The hyperfine ground state of an organic radical with 9 nuclei

A spin 1/2, S₁, has H = Σ A S₁·I (model values, MHz) with 4 × ¹H (I = 1/2, A = 30), 4 × ¹H (I = 1/2, A = 20) and 1 × ³¹P (I = 1/2, A = −60). Bound the lowest energy E₀.

Bounds are rounded outwards (lower ones down, upper ones up), term by term in the sums for δ. Errors come from the printed bounds.

E₀ is at least the sum of the minima of H's parts, and for spins a ≤ b a dot product lies between −a(b+1) and ab. Nucleus by nucleus, E₀ ≥ −4×30×(1/2)×(1/2 + 1) − 4×20×(1/2)×(1/2 + 1) − 60×(1/2)×(1/2) = −165.

Call the groups' total spins S₂ to S₄. A star of bonds has no sign problem, so by Perron–Frobenius the ground state has each at its largest size, K = 4×1/2 = 2 for S₂, 4×1/2 = 2 for S₃ and 1/2 for S₄. Lieb–Mattis gives its total spin, S = |2 + 2 − 1/2 − 1/2| = 3. The collinear state gives E₀ ≤ −(1/2)×(30×2 + 20×2 + 60×1/2) = −65, and group by group E₀ ≥ −30×(1/2)×(2 + 1) − 20×(1/2)×(2 + 1) − 60×(1/2)×(1/2) = −90.

Slice the couplings into nested layers, each with one coupling to a sum of spins S(…):
  10 S₁·S₂ ≥ −10×(1/2)×(2 + 1) = −15
  20 S₁·S(2,3) ≥ −20×(1/2)×(4 + 1) = −50
  −60 S₁·S₄ ≥ −60×(1/2)×(1/2) = −15
So E₀ ≥ −80.

The negative couplings give at least −15, and the positive ones can be treated better. For spin 1/2 and A > 0 the ground state has every group up and the central spin down, mixed with single flip-flops. Its energy is −ΣAK/2 − δ, where the secular equation reads δ = Σ A²K/(2ΣAK + 2δ − A). Here 2ΣAK = 200 and A²K = 30²×2 = 1800, 20²×2 = 800. The right side falls with δ, so upper and lower bounds alternate, starting from half the largest A:
  δ ≤ 15 gives δ ≥ 1800/200 + 800/210 ≥ 9 + 3.8 = 12.8
  δ ≥ 12.8 gives δ ≤ 1800/195.6 + 800/205.6 ≤ 9.21 + 3.9 = 13.11
  δ ≤ 13.11 gives δ ≥ 1800/196.22 + 800/206.22 ≥ 9.173 + 3.879 = 13.052
  δ ≥ 13.052 gives δ ≤ 1800/196.104 + 800/206.104 ≤ 9.179 + 3.882 = 13.061
So E₀ ≥ −15 − (200/4 + 13.061) = −78.061.

From above, couple spins of sizes a and b to c (a ⊗ b → c), step by step. In a coupled state Sᵢ acts as gᵢS(X) (projection theorem), with g = 1 at first. Joining X to Y adds the energy G times the product S(X)·S(Y), where G = Σ A gᵢgⱼ over the bonds between them:
  Align S(1,4) to 1: g = 1/2, inner bonds −60×0.25 = −15.
  Align S(2,3) to 4: g = 1/2.
  S(1,4) with S(2,3), 1 ⊗ 4 → 3: product (12 − 2 − 20)/2 = −5, G = 30×(1/2)×(1/2) + 20×(1/2)×(1/2) = 12.5, energy −62.5.
So E₀ ≤ −15 − 62.5 = −77.5, with S = 3.

Diagonalizing 8 states certifies −78.006 ≤ E₀ ≤ −78.005 MHz. Measured from the upper end, and relative to the 13.005 that it gains below the collinear state, the errors are 669% for nuclei, 92% for groups, 15% for layers, 0.43% for δ and 3.9% for the coupled state. At total Sᶻ = 3, ⟨Sᶻ⟩ ≈ −0.370 for S₁, 1.830 for S₂, 1.913 for S₃ and −0.373 for S₄.